Covering a molecule with small reduced density matrices: 6 electrons in 6 orbitals of the cation C=N[C+]=N

The cation C₂H₃N₂⁺ (SMILES C=N[C+]=N, with its heavy atoms numbered from the left). It lies in the xy plane. Bond lengths in Å: N2–C3 1.24; C3–N4 1.17; N4–H7 1.00. We keep 6 electrons in 6 localized RHF/cc-pVDZ orbitals, and freeze the other 22. Filled in the mean field: 1 = σ(N4–H7), 2 = π(C3–N4), 3 = πz(C3–N4). Empty: 4 = πz*(C3–N4), 5 = π*(N2–C3–N4), 6 = σ*(N4–H7).

H = Σ h_pq E_pq + ½ Σ (pq|rs)(E_pq E_rs − δ_qr E_ps), where E_pq = a_p†a_q + b_p†b_q, and a and b annihilate up and down electrons. Our bounds are for this finite model, defined by these rounded integrals, with h_pq = h_qp, (pq|rs) = (qp|rs) = (rs|pq) and all others zero. Repulsion integrals under 12 were replaced by their mean field. All energies are in millihartree.
h11 = −3806, h22 = −3374, h33 = −3230, h44 = −2541, h55 = −2362, h66 = −2527, h12 = 126, h15 = −126, h16 = −481, h25 = −408, h26 = 56, h34 = 478, h56 = 20
(11|11) = 769, (11|22) = 521, (11|33) = 481, (11|44) = 425, (11|55) = 382, (11|66) = 670, (22|22) = 598, (22|33) = 513, (22|44) = 471, (22|55) = 469, (22|66) = 450, (33|33) = 545, (33|44) = 507, (33|55) = 450, (33|66) = 412, (44|44) = 537, (44|55) = 490, (44|66) = 362, (55|55) = 534, (55|66) = 325, (66|66) = 681
(12|12) = 44, (13|13) = 31, (14|14) = 29, (15|15) = 31, (16|16) = 154, (23|23) = 26, (24|24) = 19, (25|25) = 107, (26|26) = 22, (34|34) = 138, (35|35) = 12, (36|36) = 15, (45|45) = 20, (46|46) = 15
(11|12) = −39, (11|15) = 71, (11|16) = 72, (11|25) = 113, (11|26) = −16, (11|34) = −142, (11|56) = 25, (22|12) = −14, (22|16) = 118, (22|25) = 93, (22|26) = −25, (22|34) = −82, (33|15) = 14, (33|16) = 107, (33|25) = 44, (33|34) = −57, (33|56) = 15, (44|16) = 93, (44|34) = 13, (55|12) = 20, (55|15) = −14, (55|16) = 80, (55|25) = −31, (55|34) = 34, (66|12) = −42, (66|15) = 55, (66|25) = 100, (66|34) = −123, (66|56) = 14
(12|25) = −26, (12|26) = 24, (12|34) = 24, (12|56) = 12, (13|14) = −27, (13|36) = 18, (13|46) = −18, (14|36) = −16, (14|46) = 18, (15|16) = 13, (15|25) = 22, (15|34) = −32, (15|56) = 14, (16|25) = 40, (16|26) = −19, (16|34) = −46, (16|56) = 17, (23|45) = −15, (24|35) = −12, (25|26) = −17, (25|34) = −94, (26|34) = 14, (36|46) = −14

We want to raise a lower bound on the energy E of the lowest singlet by treating small clusters of orbitals exactly. Which clusters should they be, and how much does it matter that they agree where they overlap? The variational 2-RDM (two-electron reduced density matrix) lower bound, or bootstrap, is a semidefinite program. Its unknowns are the one- and two-body moments (expectation values), and it minimizes ⟨H⟩ under conditions that the true state meets. The moments that it finds, the minimizer, need not be those of any state. They can be taken real, and averaged over spin rotations and the changes of orbitals' signs that leave H unchanged. We start with the sum rules ⟨N⟩ = 6, ⟨E_pq N⟩ = 6⟨E_pq⟩ and ⟨S²⟩ = 0, and with ⟨O†O⟩ ≥ 0 for every O that removes two electrons (the P condition), adds two (Q) or moves one (G). At each step we try several further conditions, and keep the cheapest that gains at least nine tenths as much as the best.

For orbital 1, say, α1 = a1†a1, β1 = b1†b1, α1′ = 1 − α1, n1 = E11, m1 = 2 − n1, S1 is its spin, and z1 and d1 project on zero and double occupation. A configuration lists the number of electrons in each orbital. The upper bound comes from a trial state, here the lowest singlet eigenvector, at −13118.793. Its main configurations, with their weights rounded down, are 222000 95.2%, 211110 1.4%, 220200 1.2%, 202020 0.66%, 022002 0.52%, 121101 0.14%. Numbers are computed in floating point unless they are called proved. Proved bounds are rounded outwards. Unproved energies and gains can be off by 1 in their last digit, as we round them so that they add up. Working uses the printed numbers, an expectation value given without working uses the unrounded moments, and a 0 may be a small number rounded.

Step 1. P, Q and G give −13123.089, which leaves a gap of 4.296. We show a few of the moments, rounded, in units of 10⁻⁴. We mostly pick ones that differ a lot from the trial state's, or that a test below depends on.
moment | meaning | trial state | minimizer
z1 | σ(N4–H7) empty | 59 | 78
m1n4 | holes in σ(N4–H7) times electrons in πz*(C3–N4) | 42 | 133
m1n6 | holes in σ(N4–H7) times electrons in σ*(N4–H7) | 252 | 312
n4n6 | electrons in πz*(C3–N4) times electrons in σ*(N4–H7) | 27 | 130
E65² | a pair from π*(N2–C3–N4) to σ*(N4–H7) | 34 | 81
E31E64 | electrons from σ(N4–H7) to πz(C3–N4) and from πz*(C3–N4) to σ*(N4–H7) | 179 | 224
E52E43 | electrons from π(C3–N4) to π*(N2–C3–N4) and from πz(C3–N4) to πz*(C3–N4) | 2294 | 2425
Against the trial state, the minimizer changes the terms of H that move no electrons by +6.72. Among the others, it saves most on moving two electrons from π(C3–N4) and πz(C3–N4) to πz*(C3–N4) and π*(N2–C3–N4) (−2.78), then a pair from σ(N4–H7) to σ*(N4–H7) (−2.31), then two electrons from σ(N4–H7) and πz(C3–N4) to πz*(C3–N4) and π*(N2–C3–N4) (−1.39).
With K = n4 + n5 + n6 electrons excited, ⟨K(K − 1)⟩/⟨K⟩ would be 1 for double excitations alone. It is 1.06 in the trial state and 1.43 in the minimizer, whose excitations come in larger bunches.

Erdahl's T1 condition is ⟨O†O + OO†⟩ ≥ 0 for any sum O of products of three annihilators. The three-body terms cancel. T2 is like T1, but for products of a creator followed by two annihilators. The negative eigenvalues of the whole T1 matrix, over spin orbitals, add up to −859 in those units, with most weight on products of the orbitals 146 (10%), 136 (9%), 126 (7%) and 235 (7%). Those of T2 add up to −3949, led by 3†16 (3%), 5†16 (3%), 4†16 (3%) and 2†16 (3%).

To find the numbered tests, we scan thousands of simple inequalities at the minimizer, and pick a few that it breaks, favouring short ones with a large estimated gain.

(1) This tests the amplitude for moving an electron from σ(N4–H7) to π(C3–N4) with the T1 operators u = a1a6b6, v = a1a5b5 and w = a2a6b6, writing (u,v) for ⟨u†v + vu†⟩.
(u,u) = ⟨α1α6β6 + α1′α6′β6′⟩ = ⟨½ m1 + d6 − ½ m1n6⟩ = ½(175) + 76 − ½(312) = 7.5
(v,v) = ⟨α1α5β5 + α1′α5′β5′⟩ = ⟨½ m1 + d5 − ½ m1n5⟩ = ½(175) + 91 − ½(85) = 136
(w,w) = ⟨α2α6β6 + α2′α6′β6′⟩ = ⟨½ m2 + d6 − ½ m2n6⟩ = ½(388) + 76 − ½(120) = 210
(u,v) = ⟨a6†b6†b5a5⟩ = ⟨½ E65²⟩ = ½(81) = 40.5
(u,w) = ⟨−a2†a1 + a2†a1α6 + a2†a1β6⟩ = ⟨−½ E21 + ½ E21n6⟩ = −½(−32) + ½(50) = 41
(v,w) = 0
For O = 5u − v − w, (O,O) = 25(7.5) + 136 + 210 − 10(40.5) − 10(41) + 2(0) = −281.5, which is impossible. The trial state gives 100.

T2′ extends T2 by letting each of its two squares add its own single annihilators, on any of the same orbitals, to O.
(2) This tests the amplitude for moving two electrons from σ(N4–H7) and πz*(C3–N4) to πz(C3–N4) and σ*(N4–H7) with the T2′ operators u = a1E13, v = E64a1 and w = m1a3.
(u,u) = ⟨m1 − z1 − 2 S1·S3⟩ = 175 − 78 − 2(−3) = 103
(v,v) = ⟨n4 − ½ m1n4 + ½ m1n6 − ½ n4n6 − 2 S4·S6⟩ = 485 − ½(133) + ½(312) − ½(130) − 2(−9) = 527.5
(w,w) = ⟨m1 + 2 z1⟩ = 175 + 2(78) = 331
(u,v) = ⟨E31E64⟩ = 224
(u,w) = ⟨½ m1 + z1⟩ = ½(175) + 78 = 165.5
(v,w) = ⟨½ E31E64⟩ = ½(224) = 112
For O = 3u − v − w, (O,O) = 9(103) + 527.5 + 331 − 6(224) − 6(165.5) + 2(112) = −327.5, which is impossible. The trial state gives 211.

We can ask that a few orbitals have a positive reduced density matrix, with only the electron numbers and spins that the other orbitals can complete. Its higher moments are new unknowns, shared with any other condition on those orbitals.
A condition's cost is its number of Lagrange multipliers: one for an equation or inequality, and r(r + 1)/2 for each spin block with r rows, which makes 2034 for P, Q and G. Its least eigenvalue is that of its matrix at the current minimizer, in the moments' units, with a row for each distinct product of operators. Its gain is the rise in the bound when we add it and solve again. A density matrix has a row for each allowed state. Higher moments are chosen to make the least eigenvalue as large as possible, even where kept conditions share them.
We rank the small sets of orbitals by an estimate of their gain, and try the leading ones and a few others. Once we have kept two sets of four orbitals, we rank only sets of three, and try a set of four only if a test points to it or it was a runner-up in the last step.
condition | cost | least eigenvalue | gain
density matrix of {1,2,5} | 105 | −1.9 | 0.369
density matrix of {1,2,6} | 105 | −1.5 | 0.653
density matrix of {1,3,4} | 105 | −0.28 | 0.024
density matrix of {1,5,6} | 105 | −1.4 | 0.443
density matrix of {1,2,5,6} | 860 | −0.87 | 1.742
density matrix of {1,3,4,6} | 860 | −0.87 | 1.308
We keep the density matrix of {1,2,5,6}, and the gap falls to 2.554.

Braces limit O to some orbitals. Doublet or quartet limits O to that spin. An independent density matrix keeps its higher moments to itself, which matters only if it has two or more orbitals in common with another. Three-positivity is ⟨O†O⟩ ≥ 0 for every O with terms of degree one and three, with the three-body moments as new unknowns.
How much of that density matrix was needed? Each of these follows from it, and is tried in its place.
condition | cost | least eigenvalue | gain | part of its gain
T1 on {1,2,5,6} | 220 | −21 | 1.197 | 69%
quartet T2 on {1,2,5,6} | 300 | −20 | 0.925 | 53%
density matrices of {1,2,5}, {1,2,6}, {1,5,6} and {2,5,6} | 420 | −1.9 | 0.980 | 56%
independent density matrices of {1,2,5}, {1,2,6}, {1,5,6} and {2,5,6} | 420 | – | 0.901 | 52%
T2′ on {1,2,5,6} | 2928 | −41 | 1.492 | 86%
T1 on {1,2,5,6} plus T2′ on {1,2,5,6} | 3148 | – | 1.525 | 88%
three-positivity on {1,2,5,6} | 5732 | −32 | 1.695 | 97%

Step 2.
moment | meaning | trial state | minimizer
m3n4 | holes in πz(C3–N4) times electrons in πz*(C3–N4) | 690 | 773
m3n6 | holes in πz(C3–N4) times electrons in σ*(N4–H7) | 28 | 112
n4n6 | electrons in πz*(C3–N4) times electrons in σ*(N4–H7) | 27 | 112
E43² | a pair from πz(C3–N4) to πz*(C3–N4) | −2188 | −2323
E13E64 | electrons from πz(C3–N4) to σ(N4–H7) and from πz*(C3–N4) to σ*(N4–H7) | 13 | 40
⟨K(K − 1)⟩/⟨K⟩ is 1.26, against 1.06 in the trial state.

(3) This tests the amplitude for moving two electrons from πz(C3–N4) and πz*(C3–N4) to σ(N4–H7) and σ*(N4–H7) with the T1 operators u = a3b3a4 and v = b1a3a6.
(u,u) = ⟨α3β3α4 + α3′β3′α4′⟩ = ⟨½ n4 + z3 − ½ m3n4⟩ = ½(474) + 151 − ½(773) = 1.5
(v,v) = ⟨β1α3α6 + β1′α3′α6′⟩ = ⟨½ n6 + ¼ m1m3 − ¼ m1n6 − ¼ m3n6 − ⅓ S1·S3 − ⅓ S1·S6 + ⅓ S3·S6⟩ = ½(168) + ¼(108) − ¼(284) − ¼(112) − ⅓(1) − ⅓(−12) + ⅓(0) ≈ 15.7
(u,v) = ⟨−a6†b1†b3a4⟩ = ⟨−⅓ E13E64 − ⅙ E63E14⟩ = −⅓(40) − ⅙(37) = −19.5
For O = 2u + v, (O,O) = 4(1.5) + 15.7 + 4(−19.5) ≈ −56, which is impossible. The trial state gives 32.

(4) This tests the amplitude for moving two electrons from σ(N4–H7) and πz*(C3–N4) to πz(C3–N4) and σ*(N4–H7) with the T2 operators u = E13a4, v = E14a3 and w = E64a4.
(u,u) = ⟨m3 − ½ m1m3 + ½ m1n4 − ½ m3n4 − 2 S1·S3⟩ = 83
(v,v) = ⟨m3 − ½ m1m3 + ½ m1n4 − ½ m3n4 − 2 S1·S4⟩ = 89
(w,w) = ⟨½ n6 + d4 − ½ n4n6⟩ = 179
(u,v) = ⟨−½ m3 + ¼ m1m3 − ¼ m1n4 + ¼ m3n4 + S1·S3 + S1·S4 − S3·S4⟩ = 79
(u,w) = ⟨½ E31E64⟩ = 97
(v,w) = ⟨−½ E31E64 − ½ E61E34⟩ = 0
For O = 4u − 3v − 2w, (O,O) = 16(83) + 9(89) + 4(179) − 24(79) − 16(97) + 12(0) = −603, which is impossible. The trial state gives 477.

condition | cost | least eigenvalue | gain if independent | gain
density matrix of {1,3,4} | 105 | −0.56 | – | 0.075
density matrix of {1,4,6} | 105 | −0.33 | 0.011 | 0.014
density matrix of {2,3,4} | 105 | −0.72 | – | 0.072
density matrix of {3,4,6} | 105 | −0.64 | – | 0.092
density matrix of {1,3,4,6} | 860 | −0.84 | 1.011 | 1.025
density matrix of {2,3,4,6} | 860 | −0.35 | 0.415 | 0.440
We keep the density matrix of {1,3,4,6}, and the gap falls to 1.529.

Step 3.
moment | meaning | trial state | minimizer
m3 | holes in πz(C3–N4) | 436 | 467
n4 | electrons in πz*(C3–N4) | 442 | 471
n5 | electrons in π*(N2–C3–N4) | 347 | 373
E43² | a pair from πz(C3–N4) to πz*(C3–N4) | −2188 | −2279
E52E43 | electrons from π(C3–N4) to π*(N2–C3–N4) and from πz(C3–N4) to πz*(C3–N4) | 2294 | 2374

The negative eigenvalues of T1 add up to −149, led by 245 (18%), 136 (12%), 345 (7%) and 234 (6%). Those of T2 add up to −578, led by 3†25 (6%), 3†24 (5%), 4†34 (5%) and 2†34 (4%).

condition | cost | least eigenvalue | gain if independent | gain
density matrix of {1,2,3} | 105 | 0.20 | 0.000 | 0.000
density matrix of {2,3,4} | 105 | −0.36 | 0.017 | 0.018
density matrix of {2,3,5} | 105 | 0.17 | 0.000 | 0.003
density matrix of {3,4,5} | 105 | −0.10 | 0.003 | 0.003
density matrix of {2,3,4,6} | 860 | −0.17 | 0.111 | 0.151
We keep the density matrix of {2,3,4,6}, and the gap falls to 1.378.

In one more step we solve with 4 conditions, but the one that we would keep narrows the gap by under 1%. We stop without it.

These three additions cost 2580. Leaving out each addition in turn would lose 1.463, 0.736 and 0.151. For comparison, P, Q and G would leave 3.084 with the density matrices of all triples at a cost of 2100, or 1.421 with all of T1 at a cost of 2695, or 0.274 with all of T2′ at a cost of 30201.

For the conditions that we kept, the Lagrange multipliers write H as a constant plus terms with nonnegative expectation values (a sum-of-squares certificate, too long to print). Rounding them and the trial state, checking in exact arithmetic and rounding the result outwards proves −13120.172 ≤ E ≤ −13118.793.
Evaluating the certificate in the trial state shows where the remaining gap is, rounded so as to add up: 0.037 in P, 0.052 in Q, 1.102 in G, 0.063 in the density matrix of {1,2,5,6}, 0.044 in the density matrix of {1,3,4,6} and 0.080 in the density matrix of {2,3,4,6}.